A quadrilateral in the magnetic field B = 1.5

The vertices are (1, 0), (5, 2), (1, 5) and (0, 1). Bound the lowest eigenvalue λ₁ of the continuum (−i∇ − A)², with curl A = B and hard walls.

Bounds, including that on |A|, are rounded outwards (lower ones down, upper ones up). Percentages come from the printed bounds.

The flux is 1.5×12.5/2π = 2.98 quanta. Take A = B(−0.5y + 1.2, 0.5x − 1.1).

corner | A/B | squared
(1, 0) | (1.2, −0.6) | 1.8
(5, 2) | (0.2, 1.4) | 2
(1, 5) | (−1.3, −0.6) | 2.05
(0, 1) | (0.7, −1.1) | 1.7

So |A| ≤ 1.44B, and by the triangle inequality no √λₙ moves faster than 1.44 per unit of B. If the bound so carried for level n exceeds Ritz value n − 1, Lehmann–Goerisch restores tight lower bounds below n. Each step thus spends at least one level. At B = 0, where Lehmann–Goerisch starts the chain from Liu's bound on a higher level, 1.7201 ≤ λ₁ ≤ 1.7202. Each row carries one bound to the next field, checks it against the Ritz value below it, and encloses λ₁ there.

at the old B | new B | carried bound | Ritz | λ₁
λ₂₂ ≥ 27.70 | 0.12 | (√27.70 − 0.1728)² ≥ 25.91 | λ₂₁ ≤ 25.42 | 1.722 to 1.723
λ₂₁ ≥ 25.21 | 0.13 | (√25.21 − 0.0144)² ≥ 25.06 | λ₂₀ ≤ 24.84 | 1.723 to 1.724
λ₁₉ ≥ 24.36 | 0.17 | (√24.36 − 0.0576)² ≥ 23.79 | λ₁₈ ≤ 23.46 | 1.725 to 1.726
λ₁₈ ≥ 23.27 | 0.22 | (√23.27 − 0.072)² ≥ 22.58 | λ₁₇ ≤ 22.31 | 1.728 to 1.729
λ₁₇ ≥ 22.17 | 0.27 | (√22.17 − 0.072)² ≥ 21.49 | λ₁₆ ≤ 21.33 | 1.733 to 1.734
λ₁₆ ≥ 21.12 | 0.41 | (√21.12 − 0.2016)² ≥ 19.30 | λ₁₅ ≤ 19.11 | 1.750 to 1.751
λ₁₅ ≥ 19.02 | 0.5 | (√19.02 − 0.1296)² ≥ 17.90 | λ₁₄ ≤ 17.79 | 1.765 to 1.766
λ₁₄ ≥ 17.64 | 0.52 | (√17.64 − 0.0288)² ≥ 17.39 | λ₁₃ ≤ 17.30 | 1.769 to 1.770
λ₁₃ ≥ 17.15 | 0.57 | (√17.15 − 0.072)² ≥ 16.55 | λ₁₂ ≤ 16.41 | 1.779 to 1.780
λ₁₂ ≥ 16.36 | 0.65 | (√16.36 − 0.1152)² ≥ 15.44 | λ₁₁ ≤ 15.35 | 1.796 to 1.797
λ₁₁ ≥ 15.27 | 0.77 | (√15.27 − 0.1728)² ≥ 13.94 | λ₁₀ ≤ 13.83 | 1.827 to 1.828
λ₁₀ ≥ 13.79 | 0.95 | (√13.79 − 0.2592)² ≥ 11.93 | λ₉ ≤ 11.88 | 1.882 to 1.883
λ₉ ≥ 11.82 | 0.99 | (√11.82 − 0.0576)² ≥ 11.42 | λ₈ ≤ 11.33 | 1.896 to 1.897
λ₈ ≥ 11.30 | 1.08 | (√11.30 − 0.1296)² ≥ 10.44 | λ₇ ≤ 10.40 | 1.929 to 1.930
λ₇ ≥ 10.37 | 1.23 | (√10.37 − 0.216)² ≥ 9.025 | λ₆ ≤ 8.946 | 1.990 to 1.991
λ₆ ≥ 8.934 | 1.45 | (√8.934 − 0.3168)² ≥ 7.140 | λ₅ ≤ 7.049 | 2.092 to 2.093
λ₅ ≥ 7.046 | 1.49 | (√7.046 − 0.0576)² ≥ 6.743 | λ₄ ≤ 6.680 | 2.112 to 2.113
λ₄ ≥ 6.673 | 1.5 | (√6.673 − 0.0144)² ≥ 6.598 | λ₃ ≤ 4.829 | 2.11757 to 2.11758

After 18 steps with 541 quintic functions (2.2 s), 2.11757 ≤ λ₁ ≤ 2.11758, a width of 0.0025% of the magnetic shift, which is about 2.11758 − 1.7201 = 0.39748. Also 3.370 ≤ λ₂ ≤ 3.371 and 4.827 ≤ λ₃ ≤ 4.829. The Landau bound λ₁ ≥ B reaches 71% of λ₁, and the diamagnetic bound, which is the field-free 1.7201, reaches 81%. Uncertified, the field-free state has the position covariance C ≈ [0.399, 0.028; 0.028, 0.397], so its shift B² det C/tr C ≈ 0.446 in the best linear gauge is 1.12 times the true one.